A ring of 16 squares around 1/4 of a flux quantum

A B C D ·
E ○ ○ F G
H I ○ J K
L M N O P

A flux f = 1/4 threads the hole ○, and the lettered unit squares are field-free, with Neumann walls. Bound the lowest eigenvalue λ₁ of the continuum magnetic Laplacian.

Bounds, including those on the difference between two levels, are rounded outwards (lower ones down, upper ones up). Gaps and that difference come from the printed bounds.

For an upper bound, let ψ have constant modulus, and let its phase change only across the strips from the hole to the outside: B, C, E and N of length 1; FG, HI, IM and JK of length 2. They cross at right angles in I, and add like resistors, to Σ1/length = 6, so λ₁ ≤ (π/2)²/(16×6) ≤ 0.0258.

From below, split ψ into its means on the squares and a remainder, which costs at least π². That gives 1/λ₁ ≤ 1/a + 1/π², where a is the lowest level of the squares' graph Laplacian, with the phase π/2 on MN. Less 0.0147, that matrix has these Gaussian pivots:

square | neighbours | diagonal | pivot
A | B E | 1.9853 | 1.985
B | A C | 1.9853 | 1.482
C | B D | 1.9853 | 1.310
D | C F | 1.9853 | 1.222
E | A H | 1.9853 | 1.167
F | D G J | 2.9853 | 2.128
G | F K | 1.9853 | 1.515
H | E I L | 2.9853 | 2.108
I | H M | 1.9853 | 1.511
J | F K O | 2.9853 | 2.362
K | G J P | 2.9853 | 1.593
L | H M | 1.9853 | 1.357
M | I L N | 2.9853 | 1.044
N | M O | 1.9853 | 1.027
O | J N P | 2.9853 | 1.380
P | K O | 1.9853 | 0.00048

All 16 are positive, so a > 0.0147 and λ₁ ≥ 0.0146. On Crouzeix–Raviart triangles of diameter h:

h | edges | Liu's bound | linear Ritz | gap/Ritz | time
1 | 109 | 0.0162 | 0.0201 | 19% | 20 ms
1/2 | 410 | 0.0171 | 0.0187 | 8.6% | 30 ms
1/4 | 1588 | 0.01757 | 0.01818 | 3.4% | 60 ms
1/8 | 6248 | 0.01774 | 0.01799 | 1.4% | 0.3 s

Given Liu's bound on a higher level, Lehmann–Goerisch with quartic elements encloses two.

f | graph bound | given | λ₁ | λ₂ | strips' bound
1/12 | 0.00164 | λ₃ ≥ 0.369 | 0.002006 to 0.002007 | 0.2173 to 0.2174 | π²/3456 ≤ 0.00286
1/6 | 0.00658 | λ₃ ≥ 0.401 | 0.007996 to 0.007997 | 0.1903 to 0.1904 | π²/864 ≤ 0.0115
1/4 | 0.0146 | λ₃ ≥ 0.438 | 0.01786 to 0.01787 | 0.1596 to 0.1597 | π²/384 ≤ 0.0258
1/3 | 0.0257 | λ₃ ≥ 0.475 | 0.03130 to 0.03131 | 0.1299 to 0.1300 | π²/216 ≤ 0.0457
5/12 | 0.0386 | λ₃ ≥ 0.502 | 0.04726 to 0.04727 | 0.1037 to 0.1038 | 25π²/3456 ≤ 0.0714
1/2 | 0.0474 | λ₃ ≥ 0.513 | 0.05818 to 0.05820 | 0.08936 to 0.08937 | π²/96 ≤ 0.103

At f = 1/2 they avoid crossing by 0.0311 to 0.0312, and the lower quartic state has these probabilities, in percent and uncertified:

 0.2  0.3  2.4  5.4    ·
 1.4    ○    ○  8.1  9.5
 4.1  5.4    ○ 10.0 10.5
 5.7  6.7  8.8 10.4 11.1